A lower bound from overlapping impurity models for a nine-site piece of the triangular lattice in the Hubbard model

The sites, with one orbital each, lie on a triangular grid:

           1
 2   3   4   5   6
   7           8   9

The 12 nearest-neighbour bonds are 2–3–4–5–6, 8–9, 1–4, 1–5, 2–7, 3–7, 5–8, 6–8 and 6–9. The Hamiltonian is H = −t Σ hᵢⱼ + U Σ nᵢ↑nᵢ↓, where hᵢⱼ = Σσ (c†ᵢσ cⱼσ + h.c.) hops along a bond. Here t = 1 and U = 4, so energies are in units of t.

We bound E₀, the lowest energy of this finite lattice model with 10 electrons, by writing H as small impurity models plus free electrons.

Bounds are rounded outwards (lower ones down, upper ones up). Gaps and their percentages come from the printed numbers.

The one-electron levels are −2.899, −2.179, −1.428, 0.338, 0.638, 1 (twice), 1.591 and 1.938, so 10 free electrons close a shell below a gap of 0.362. The best determinant found, with Sᶻ = 1, gives −1.570 and a Lanczos vector of spin 0 over 15,876 determinants gives E₀ ≤ −2.441. The difference, 0.871, serves as the correlation energy.

Let P be the spin-summed density matrix of free electrons at a temperature τ. For τ = 2, the best of seven tried for single sites, the chemical potential is 0.57 and the occupations, each rounded from its full value, are 1.70, 1.60, 1.46, 1.06, 0.98, 0.89 (×2), 0.75 and 0.67. In P, site i is tied to just one other orbital, its bath fᵢ ∝ Σ Pᵢⱼcⱼ over j ≠ i. Since 4n↑n↓ = 2(n − 1)² + 2(n − 1), we take from H, for each site, the two-orbital piece 2(nᵢ − 1)² − vΣσ(c†ᵢσfᵢσ + h.c.) + a(nᵢ − 1) + b(Σσ f†ᵢσfᵢσ − 1), with fᵢ normalized. What remains has no interaction, and the lowest energies of all the parts add up to a lower bound, although the fᵢ overlap. A piece's lowest energy is taken over all electron numbers. Below, fᵢ is row i of 100P, rounded and without its smallest entries, for the first of the equivalent sites; v, a and b are tuned; and the slack is the piece's mean in the symmetry-averaged trial state less its bound.

sites | fᵢ ∝ | v | a | b | energy ≥ | slack
1 | 22c₄ + 22c₅ | 0.47 | −1.11 | −0.25 | −0.4188 | 0.124
2, 7 | 23c₇ + 22c₃ | 0.59 | −1.03 | −0.35 | −0.5800 | 0.143
3 | 22c₂ + 22c₄ + 22c₇ | 0.6 | −1.09 | −0.37 | −0.6073 | 0.131
4 | 22c₁ + 22c₃ + 21c₅ | 0.63 | −1.16 | −0.39 | −0.6555 | 0.105
5 | 22c₁ + 21c₄ + 21c₆ + 21c₈ − 2c₉ | 0.75 | −1.05 | −0.51 | −0.8267 | 0.132
6, 8 | 22c₉ + 21c₅ + 21c₈ | 0.66 | −0.98 | −0.42 | −0.6799 | 0.098
9 | 22c₆ + 22c₈ − 2c₅ | 0.44 | −1.13 | −0.23 | −0.3844 | 0.140

The 9 pieces add up to at least −5.4125. H's one-body matrix less theirs has eigenvalues e = 0.966, 1.221, 1.241, 1.360, 1.365, 1.366, 1.368, 1.872 and 2.092, and the remainder is Σ e(n − 1) over those orbitals, plus (U/2)(10 − 9) = 2. With 10 electrons Σ e(n − 1) is at least −0.546, so E₀ ≥ 2 − 0.546 − 5.4125 = −3.9585. The 9 pieces' slacks add up to 1.114, which is 73% of the 1.5175 between this and the upper bound. The pieces take so much hopping that the gap at the Fermi level shrinks from 0.362 to almost nothing in the remainder.

With P unrounded, τ sets how far the baths reach. A piece can also be a bond with its baths (orthogonalized to it and each other), any one-body terms and tuned shares of U. Each bound is found and verified in about 0.2 s for sites and 0.9 s for bonds, and gaps are shares of the correlation energy.

τ | neighbours' share of Σ Pᵢⱼ², i ≠ j | E₀ ≥ from 9 sites | gap | E₀ ≥ from 12 bonds | gap
0.1 | 80% | −5.030 | 297% | −3.418 | 112%
0.2 | 84% | −4.740 | 264% | −3.365 | 106%
0.3 | 88% | −4.533 | 240% | −3.325 | 101%
0.5 | 93% | −4.146 | 196% | −3.251 | 93%
0.7 | 96% | −3.928 | 171% | −3.197 | 87%
1 | 98% | −3.851 | 162% | −3.158 | 82%
2 | 99.7% | −3.830 | 159% | −3.153 | 82%

At τ = 2, the 14 connected triples with their baths (up to six orbitals, 22 s) give E₀ ≥ −2.684, a gap of 28%. Without baths, the bounds and gaps are −6.768 (497%) for sites, −5.693 (373%) for bonds, −3.830 (159%) for triples and −2.971 (61%) for connected sets of four. At best, −2.684 ≤ E₀ ≤ −2.441. At other U, the best of those temperatures give:

U | best determinant | E₀ ≤ | τ | E₀ ≥ from sites | gap | τ | E₀ ≥ from bonds | gap
0.5 | −9.5590 | −9.5973 | 0.1 | −9.7415 | 377% | 0.1 | −9.6357 | 100%
1 | −8.093 | −8.225 | 2 | −8.715 | 371% | 0.1 | −8.404 | 136%
2 | −5.588 | −6.037 | 2 | −6.861 | 184% | 1 | −6.402 | 81%
8 | 4.135 | 3.093 | 2 | 1.026 | 198% | 2 | 2.015 | 103%